Bosons with frustrated hopping on the Shastry–Sutherland lattice at fixed chemical potential: moment bootstrap

Each site of the infinite Shastry–Sutherland lattice (a square lattice with orthogonal diagonals in every second square) holds any number of bosons, n = b†b. A site has 4 square bonds and 1 diagonal bond.
H = Σ_square (b_i†b_j + h.c.) + Σ_diagonal (b_i†b_j + h.c.) + 10 Σ n_i(n_i − 1) − Σ n_i.
Bound e, the lowest energy per site over all particle numbers.

Bounds and proved ranges are rounded outwards (lower ends down, upper ends up). Gaps come from the rounded bounds.

For a first lower bound, dropping (b_i + b_j)†(b_i + b_j) ≥ 0 from every bond leaves 10n(n − 1) − 6n on each site. For n = 0, 1, 2, … this convex function starts 0, −6, 8, 42, so e ≥ −6.

Trial states give the upper bounds −1.496 from a mean-field product with ⟨n⟩ = 0.69 and |⟨b⟩| = 0.58; −1.576 from a product of clusters of 4 sites.

The bootstrap works with the moments of a large periodic lattice's ground state, which stays a ground state when averaged over the space group, complex conjugation and the global phase. Let 1 be a neighbour of site 0 across a square bond and 2 be a neighbour across a diagonal bond, and average over the choices. Then
e = −⟨n⟩ + 10⟨b†²b²⟩ + 4⟨b₀†b₁⟩ + ⟨b₀†b₂⟩.
Minimizing this under constraints that the ground state obeys gives a lower bound. For any operators O, the matrix ⟨O†O′⟩ is positive (positivity), and ⟨[H, O]⟩ = 0 (stationarity). As no O can lower the energy, the matrix G(O, O′) = ½⟨O†[H, O′] + O′†[H, O]⟩ is positive too (stability). For example,
G(b, b) = ⟨n⟩ − 20⟨b†²b²⟩ − 4⟨b₀†b₁⟩ − ⟨b₀†b₂⟩
G(b†, b†) = −1 + 39⟨n⟩ + 20⟨b†²b²⟩ + 4⟨b₀†b₁⟩ + ⟨b₀†b₂⟩
G(n, n) = −4⟨b₀†b₁⟩ − ⟨b₀†b₂⟩
G(b², b²) = −18⟨b†²b²⟩ − 40⟨b†³b³⟩ − 8⟨b₀†²b₀b₁⟩ − 2⟨b₀†²b₀b₂⟩
G(b†b², b†b²) = −19⟨b†²b²⟩ − 59⟨b†³b³⟩ − 20⟨b†⁴b⁴⟩ − 8⟨b₀†²b₀b₁⟩ − 2⟨b₀†²b₀b₂⟩ − 4⟨b₀†³b₀²b₁⟩ − ⟨b₀†³b₀²b₂⟩
G(b†², b†²) = 36 + 312⟨n⟩ + 258⟨b†²b²⟩ + 40⟨b†³b³⟩ + 16⟨b₀†b₁⟩ + 4⟨b₀†b₂⟩ + 8⟨b₀†²b₀b₁⟩ + 2⟨b₀†²b₀b₂⟩
G(b, b†b²) = −19⟨b†²b²⟩ − 20⟨b†³b³⟩ − 4⟨b₀†²b₀b₁⟩ − ⟨b₀†²b₀b₂⟩

The first rung is positivity for the operators 1, b₀², b₀³, and b, b† and n on site 0 and its 5 neighbours. Later rungs add stationarity and stability, which grow with the moments in use, and these groups of operators with their adjoints (not counting any that the first rung has):
hops (10 operators): b_i†b_j, n_j on bonds at site 0
far (22 operators): b within two steps
cubics (52 operators): b_i, n_i b_i, n_i b_j, b_i†b_j² on the hops' bonds
pairs (21 operators): b_i², b_i b_j there
quartics (31 operators): b_i†²b_i², b_i†²b_i b_j, n_i n_j there
integers: ⟨O†(n₀ − m)(n₀ − m − 1)O′⟩ is positive, for m = 0…3 and O of degree 2 or less
Each dual certificate is checked in interval arithmetic. Its residual is controlled by a priori bounds ⟨b†ᵏbᵏ⟩ ≤ 1.3, 0.40, 0.21, 0.12, … for k = 1, 2, …, which follow from G(bᵏ, bᵏ) ≥ 0.

Each row keeps the earlier constraints. Where there was a choice, the first column shows the gap that each candidate would leave, and the best was taken. Gaps to −1.576 are relative to the size of the best trial state's hopping energy, which is 1.08.
gap if added | added | moments | largest matrix | e ≥ | gap | seconds (other candidates excluded)
– | first rung | 15 | 7 | −4.001 | 225% | 0.05
– | stationarity and stability | 30 | 7 | −4.001 | 225% | 0.04
hops 113%, far 225%, cubics 33%, pairs 225%, quartics 225%, integers 223%* | cubics | 167 | 32 | −1.937 | 33% | 0.1
hops 33%, far 31%, pairs 32%, quartics 33%, integers 31% | integers | 287 | 32 | −1.906 | 31% | 0.3
hops 30%, far 27%, pairs 30%, quartics 30% | far | 411 | 43 | −1.872 | 27% | 0.6
hops 27%, pairs 27%, quartics 27% | quartics | 511 | 43 | −1.866 | 27% | 0.7
hops 25%, pairs 26% | hops | 1782 | 48 | −1.845 | 25% | 12
– | pairs | 1782 | 48 | −1.843 | 25% | 14
The last rung has 205 stationarity equations. Its gap is 79% without stability, 32% without cubics, 27% without far, 27%* without quartics, 26% without hops, 26% without integers and still 25% without stationarity or without pairs. An asterisk means that the solver stalled short of the optimum, and the entry is the best that was certified with those constraints or some of them.

Some optimal moments of the first and last rungs follow. They are uncertified, and quantities at an optimum use their unrounded values. Extremizing a moment on the last rung, with the energy held below the best trial state's, proves a range for it. A dash marks a first-rung moment that isn't in e, or a range that wasn't calculated.
moment | first rung | last rung | proved range
⟨n⟩ | 1.00 | 0.71 | 0.53 to 0.97
⟨b†²b²⟩ | 0.000 | 0.022 | 0.006 to 0.041
⟨b₀†b₁⟩ | −1.00 | −0.36 | −0.42 to −0.17
⟨b₀†b₂⟩ | 1.000 | 0.071 | –
⟨n₀n₁⟩ | – | 0.444 | –
⟨b†³b³⟩ | – | 0.0003 | –
At the last optimum, G(b, b†b²)² ≤ G(b, b) G(b†b², b†b²) reads 0.167² ≤ 1.62 × 0.0943. The density is strictly between 0 and 1, which excludes a Mott insulator of integer filling. Maximizing e under the same constraints, with no trial state, gives e ≤ −1.152. In all, −1.843 ≤ e ≤ −1.576. Fitted to the last rung's moments, the operator A ≈ b₀ + 6.43n₀b₀ + 0.54 Σ_square b_j + 0.48 Σ_diagonal b_j + 0.12n₀ Σ_square b_j + 0.16n₀ Σ_diagonal b_j + 0.33 Σ_square n_j b_j + 0.84 Σ_diagonal n_j b_j has ⟨A†A⟩ = 0.0037 before rounding, against 0.71 for its first term alone, so its square is a nearly tight constraint.

With stationarity, stability, cubics, integers and far added, at other chemical potentials:
coefficient of Σ n | e ≥ | trial state's e | ⟨n⟩
−6 | −6.52 | −6.21 | 0.90 to 1.04
−11 | −11.55 | −11.21 | 0.96 to 1.10